Sums of squares for a spin-½ chain of period two with XZZ, XZ, ZX and Z terms

Each cell n ∈ ℤ has two spins ½, with Pauli matrices (Xₙ, Yₙ, Zₙ) and (X′ₙ, Y′ₙ, Z′ₙ), and

H = Σₙ [X′ₙZₙ₊₁Z′ₙ₊₁ − XₙZ′ₙ − 2 ZₙX′ₙ − Z′ₙ].

Bound the ground-state energy per cell, e, by writing H as a constant plus squares.

Bounds are rounded outwards (lower ones down, upper ones up). Gaps come from the printed numbers.

Term by term, e ≥ −5. Anticommuting terms do better, with a term shared among its translates where that helps: (−2Z₁X′₁ − Z′₁)² = 5 and (0.5X′₁Z₂Z′₂ + 0.5X′₂Z₃Z′₃ − X₂Z′₂)² = 1.5, so e ≥ −√5 − √1.5 ≥ −3.461.

A square A†A has a nonnegative mean, and a Pauli string's lies in [−1, 1]. Write ≃ for equality once summed over translates.
A = 1 + X₁ − Z′₁ − X₁Z′₁ has A†A = 4 + 4X₁ − 4Z′₁ − 4X₁Z′₁.
B = 5 − 2X₂ − 4Z₂X′₂ + 2X′₁Z₂Z′₂ has B†B = 49 − 20X₂ − 40Z₂X′₂ + 20X′₁Z₂Z′₂ ≃ 49 − 20X₁ − 40Z₁X′₁ + 20X′₁Z₂Z′₂.
The summand of H is then ≃ 0.25 A†A + 0.05 B†B − 3.45, so e ≥ −3.45.

A better choice:
C = 11 − 5Z′₁ − 9Y₁Y′₁ + iZ₂Y′₂ + 3X′₁X₂X′₂ + 6X′₁Z₂Z′₂ has C†C = 273 − 110Z′₁ − 198Y₁Y′₁ − 36Y₂Y′₂ + 12X′₁X′₂ + 66X′₁X₂X′₂ + 132X′₁Z₂Z′₂ ≃ 273 − 110Z′₁ − 234Y₁Y′₁ + 12X′₁X′₂ + 66X′₁X₂X′₂ + 132X′₁Z₂Z′₂.
D = 8 − 9Z₂X′₂ − 4iZ₂Y′₂ + X′₁Z₂Z′₂ has D†D = 162 − 72Z′₂ − 144Z₂X′₂ − 8X′₁X′₂ + 16X′₁Z₂Z′₂ ≃ 162 − 72Z′₁ − 144Z₁X′₁ − 8X′₁X′₂ + 16X′₁Z₂Z′₂.
E = 10 − 10X₂Z′₂ + 10Y₂Y′₂ − 10Z₂X′₂ − 3X′₁X₂X′₂ + 3X′₁Z₂Z′₂ has E†E = 418 − 400X₂Z′₂ + 418Y₂Y′₂ − 400Z₂X′₂ − 120X′₁X₂X′₂ + 120X′₁Z₂Z′₂ ≃ 418 − 400X₁Z′₁ + 418Y₁Y′₁ − 400Z₁X′₁ − 120X′₁X₂X′₂ + 120X′₁Z₂Z′₂.
The summand of H is then ≃ 0.00446 C†C + 0.00695 D†D + 0.0025 E†E − 3.38848 − 0.009 Z′₁ − 0.00136 Y₁Y′₁ + 0.0008 Z₁X′₁ + 0.00208 X′₁X′₂ + 0.00564 X′₁X₂X′₂ + 0.00008 X′₁Z₂Z′₂, so e ≥ −3.40744, after subtracting the sizes of the leftover strings.

Matrix-product states of bond dimension χ give e ≤ −3.3588 (χ = 2), −3.36245 (χ = 4) and −3.36246 (χ = 8 to 32). From its unrounded means, the best has ⟨C†C⟩ = 3.32, ⟨D†D⟩ = 0.98 and ⟨E†E⟩ = 3.26. With their weights these contribute 0.0148 + 0.0068 + 0.0082 = 0.0298 to its excess of about 0.0450 over −3.40744, and the leftover strings the rest. The best product state found has −2.76740, which puts the correlation energy at about 0.59506. Gaps to −3.36246 below are fractions of that.

A semidefinite program finds the best squares built from all strings, of limited length, in a window of sites (ordered 1, 1′, 2, …), with leftover terms of H bounded by their size:

most factors | most sites spanned | window | strings | e ≥ | gap | time
1 | 1 | 4 | 13 | −4.237 | 147% | 0.02 s
1 | 1 | 12 | 37 | −4.237 | 147% | 0.03 s
2 | 2 | 4 | 40 | −3.381 | 3.1% | 0.03 s
2 | 2 | 10 | 112 | −3.3648 | 0.39% | 0.2 s
2 | 3 | 6 | 100 | −3.3648 | 0.39% | 0.1 s
3 | 3 | 4 | 112 | −3.381 | 3.1% | 0.09 s
3 | 3 | 6 | 208 | −3.3641 | 0.28% | 0.9 s
2 | 3 | 10 | 184 | −3.36320 | 0.12% | 1 s
3 | 4 | 6 | 397 | −3.3641 | 0.28% | 4 s

So −3.36320 ≤ e ≤ −3.36246. The lower bound comes from the row (2, 3, 10), by a separate certificate that is not printed. The row (2, 2, 10) falls from −3.3648 to −3.388 when the squares may not use X′ₙ anywhere, −3.379 without ZₙZ′ₙ, −3.3720 without YₙZ′ₙ, −3.3716 without Y′ₙ, −3.3685 without X′ₙXₙ₊₁, −3.3667 without Zₙ, −3.3657 without XₙY′ₙ and −3.3656 without XₙX′ₙ. Other strings, which it uses no more than these, were not tested.

uncertified mean | best row's optimum | trial state
X′ₙZₙ₊₁Z′ₙ₊₁ | −0.245 | −0.242
XₙZ′ₙ | 0.927 | 0.929
ZₙX′ₙ | 0.869 | 0.869
Z′ₙ | 0.454 | 0.454
YₙY′ₙ | 0.847 | 0.848
X′ₙX′ₙ₊₁ | −0.086 | −0.084
X′ₙXₙ₊₁X′ₙ₊₁ | 0.175 | 0.176